Bounds on Be₃¹⁰⁺ (line, R = 1.25 bohr) carried over from other molecules

Two electrons move in the continuum around fixed nuclei: Be(1), Be(2) and Be(3) lie on a line in that order, with spacing R, where R = 1.25. In atomic units Ĥ = h₁ + h₂ + 1/r₁₂, with h = −∇²/2 − 4/r_Be(1) − 4/r_Be(2) − 4/r_Be(3). Energies omit the nuclear repulsion, 2·16/1.25 + 16/2.5 = 32. The point group is D∞h, of whose rotations about the z axis only multiples of 45° are used to sort the states. How well do certified results for other charges and sizes bound the energy E of its lowest singlet and triplet, with no new integral?

Bounds are rounded outwards (lower ones down, upper ones up), with L/κ and its weighted sum rounded down. Percentages come from the printed numbers.

Let another molecule have the certified lower bound L, and fit on some of these centres when enlarged κ times. Scaling gives κT − ΣZ/r + 1/r₁₂ ≥ L/κ with its charges Z, where T is the kinetic energy. Averaging over equivalent placings shares those charges out. From a library of solved molecules of comparable charge and size, a linear program picks some, with weights w that use no more repulsion than Ĥ has (Σw ≤ 1), and leave a share t = 1 − Σwκ ≥ 0 of T. If charges totalling z are still missing, they and tT are bounded like a hydrogenic atom, which costs z²/t for singlets and 5z²/(8t) for triplets. Then E is at least Σ wL/κ less that cost. Each row names a molecule, its charges and the centres that it is put on, and κ is the first two centres' distance here over that in the molecule (rounded up if irrational).

singlets of diatomics | L | κ | Z at Be(1) | Z at Be(2) | L/κ | w
Ne₂¹⁸⁺ (10, 10) on Be(1), Be(3) | −115.216 | 2.5/1.25 = 2 | 10 | 0 | −57.608 | 0.2
C₂¹⁰⁺ (6, 6) on Be(1), Be(2) | −43.354 | 1.25/1.5 = 5/6 | 3 | 6 | −52.025 | 0.24
O₂¹⁴⁺ (8, 8) on Be(1), Be(2) | −79.077 | 1.25/1 = 1.25 | 4 | 8 | −63.262 | 0.32
weighted sum |  | 1 | 4 | 4 | −44.2515 | 0.76

No charge is missing, so E ≥ −44.2515.

singlets of up to three centres | L | κ | Z at Be(1) | Z at Be(2) | L/κ | w
Li₃⁷⁺ (3, 3, 3) on Be(1), Be(2), Be(3) | −15.872 | 1.25/1.5 = 5/6 | 3 | 3 | −19.047 | 0.6
B₃¹³⁺ (5, 5, 5) on Be(1), Be(2), Be(3) | −42.865 | 1.25/1 = 1.25 | 5 | 5 | −34.292 | 0.2
C₃¹⁶⁺ (6, 6, 6) on Be(1), Be(2), Be(3) | −56.997 | 1.25/1 = 1.25 | 6 | 6 | −45.598 | 0.2
weighted sum |  | 1 | 4 | 4 | −27.4062 | 1

No charge is missing, so E ≥ −27.4062. From above, the library's best singlet trial function for this shape, that of B₃¹³⁺ (5, 5, 5) on Be(1), Be(2), Be(3), with κ = 1.25, has T ≤ 20.973, 1/r₁₂ ≤ 1.956 and Σ1/r ≥ 2.801 at Be(1)/Be(3) and 7.554 at Be(2), so E ≤ 20.973/1.25² + (1.956 − 8·2.801 − 4·7.554)/1.25 ≤ −27.111.

triplets of diatomics | L | κ | Z at Be(1) | Z at Be(2) | L/κ | w
Ne₂¹⁸⁺ (10, 10) on Be(1), Be(3) | −115.216 | 2.5/1.25 = 2 | 10 | 0 | −57.608 | 11/49
BeLi⁵⁺ (4, 3) on Be(2), Be(1) | −14.909 | 1.25/2.5 = 0.5 | 1.5 | 4 | −29.818 | 24/49
C₂¹⁰⁺ (6, 6) on Be(1), Be(2) | −43.352 | 1.25/1.5 = 5/6 | 3 | 6 | −52.023 | 6/49
O₂¹⁴⁺ (8, 8) on Be(1), Be(2) | −79.057 | 1.25/1 = 1.25 | 4 | 8 | −63.246 | 8/49
weighted sum |  | 1 | 4 | 4 | −44.2332 | 1

No charge is missing, so E ≥ −44.2332.

triplets of up to three centres | L | κ | Z at Be(1) | Z at Be(2) | L/κ | w
B₃¹³⁺ (5, 5, 5) on Be(1), Be(2), Be(3) | −41.816 | 1.25/1 = 1.25 | 5 | 5 | −33.453 | 0.8
weighted sum |  | 1 | 4 | 4 | −26.7624 | 0.8

No charge is missing, so E ≥ −26.7624. From above, the library's best triplet trial function for this shape, that of B₃¹³⁺ (5, 5, 5) on Be(1), Be(2), Be(3), with κ = 1.25, has T ≤ 23.870, 1/r₁₂ ≤ 0.961 and Σ1/r ≥ 3.878 at Be(1)/Be(3) and 5.572 at Be(2), so E ≤ 23.870/1.25² + (0.961 − 8·3.878 − 4·5.572)/1.25 ≤ −26.604.

Solving this system directly shows the losses. In brackets is each bound's distance from the direct upper bound, relative to the ionization energy (the ion's ground energy, from a separate trial function, less this level's upper bound: −14.494 + 27.139 = 12.645 for ¹Σg⁺, −14.494 + 26.609 = 12.115 for ³Σu⁺):

spin | direct enclosure | direct, without electron repulsion | carried lower bounds | carried upper bound
singlet | [−27.139583, −27.139361] | −28.992 (15%) | −44.2515 (135%), −27.4062 (2.1%) | −27.111 (0.22%)
triplet | [−26.609143, −26.609025] | −27.393 (6.5%) | −44.2332 (145%), −26.7624 (1.3%) | −26.604 (0.041%)

The carried bounds alone put the triplet at least 0.3486 above the singlet.